Is the ground state in a magnetic field rotationally symmetric?

(a) A particle in the plane has H = −∇² − BL + B²r²/4 + v, with L its angular momentum, B = 3 and v = r/4 + 4/r. Let E(m) be its lowest energy with L = m. Without a field the ground state has m = 0. Prove or refute that it still has.
(b) As in (a), with v = 2r + 4/r.

Bounds are rounded outwards (lower ones down, upper ones up). Differences and percentages come from the rounded numbers as printed.

(a) For ψ = rᵐe^(imθ)f(r) with m ≥ 0, f is a radial function in 2m + 2 dimensions with V = v + B²r²/4 − mB, and E(−m) = E(m) + 2mB.

For m = 5, V = 9r²/4 + r/4 − 15 + 4/r. The state f = e^(−a²r²/2) has ⟨rⁿ⁺²⟩/⟨rⁿ⟩ = (n + 12)/(2a²) and ⟨r⟩ = 693√π/(512a), and kinetic energy 6a². So ⟨H⟩ = 6a² + 27/(2a²) + 693√π/(2048a) − 15 + 63√π·a/64, which has a minimum near a = 1.20, and a = 5/4 gives E(5) ≤ 75/8 + 216/25 + 693√π/2560 − 15 + 315√π/256 < 5.68.

For m = 0, V = 9r²/4 + r/4 + 4/r. For real W(r), integrating ‖ψ′ + Wψ‖² by parts gives H = A†A + U, with A = d/dr + W and U = V + div W − W², where div W = W′ + W/r (it is enough to treat ψ that vanish near r = 0). As A†A ≥ 0, E(0) ≥ inf U, and a number lies under U if the difference can be written with no negative term. With W = ar, U = (9/4 − a²)r² + r/4 + 2a + 4/r, and inf U is largest near a = 0.867. For W = r,
  div W = 2 and W² = r²
  U = 5r²/4 + r/4 + 2 + 4/r
  r(U − 29/4) = 5r³/4 + r²/4 − 21r/4 + 4 = (r − 1)²(5r/4 + 7/4) + (r − 3/2)² ≥ 0
so E(0) ≥ 29/4 = 7.25.

So the claim is false. Uncertified, the levels for m = 0 to 5 are 9.028, 7.224, 6.462, 6.047, 5.785 and 5.606. The proved E(0) − E(5) ≥ 7.25 − 5.68 = 1.57 is 46% of the numerical difference.

(b) For m = 3, V = 9r²/4 + 2r − 9 + 4/r. The state f = e^(−a²r²/2) has ⟨rⁿ⁺²⟩/⟨rⁿ⟩ = (n + 8)/(2a²) and ⟨r⟩ = 35√π/(32a), and kinetic energy 4a². So ⟨H⟩ = 4a² + 9/a² + 35√π/(16a) − 9 + 5√π·a/4, which has a minimum near a = 1.24, and a = 5/4 gives E(3) ≤ 25/4 + 144/25 + 7√π/4 − 9 + 25√π/16 < 8.89.

For m = 0, V = 9r²/4 + 2r + 4/r. With W = ar, U = (9/4 − a²)r² + 2r + 2a + 4/r, and inf U is largest near a = 1.05. For W = r,
  div W = 2 and W² = r²
  U = 5r²/4 + 2r + 2 + 4/r
  r(U − 46/5) = 5r³/4 + 2r² − 36r/5 + 4 = (5/4)r(r − 4/5)² + 4(r − 1)² ≥ 0
so E(0) ≥ 46/5 = 9.2.

So the claim is false. Uncertified, the levels for m = 0 to 5 are 10.904, 9.356, 8.950, 8.872, 8.923 and 9.033. The proved E(0) − E(3) ≥ 9.2 − 8.89 = 0.31 is 15% of the numerical difference.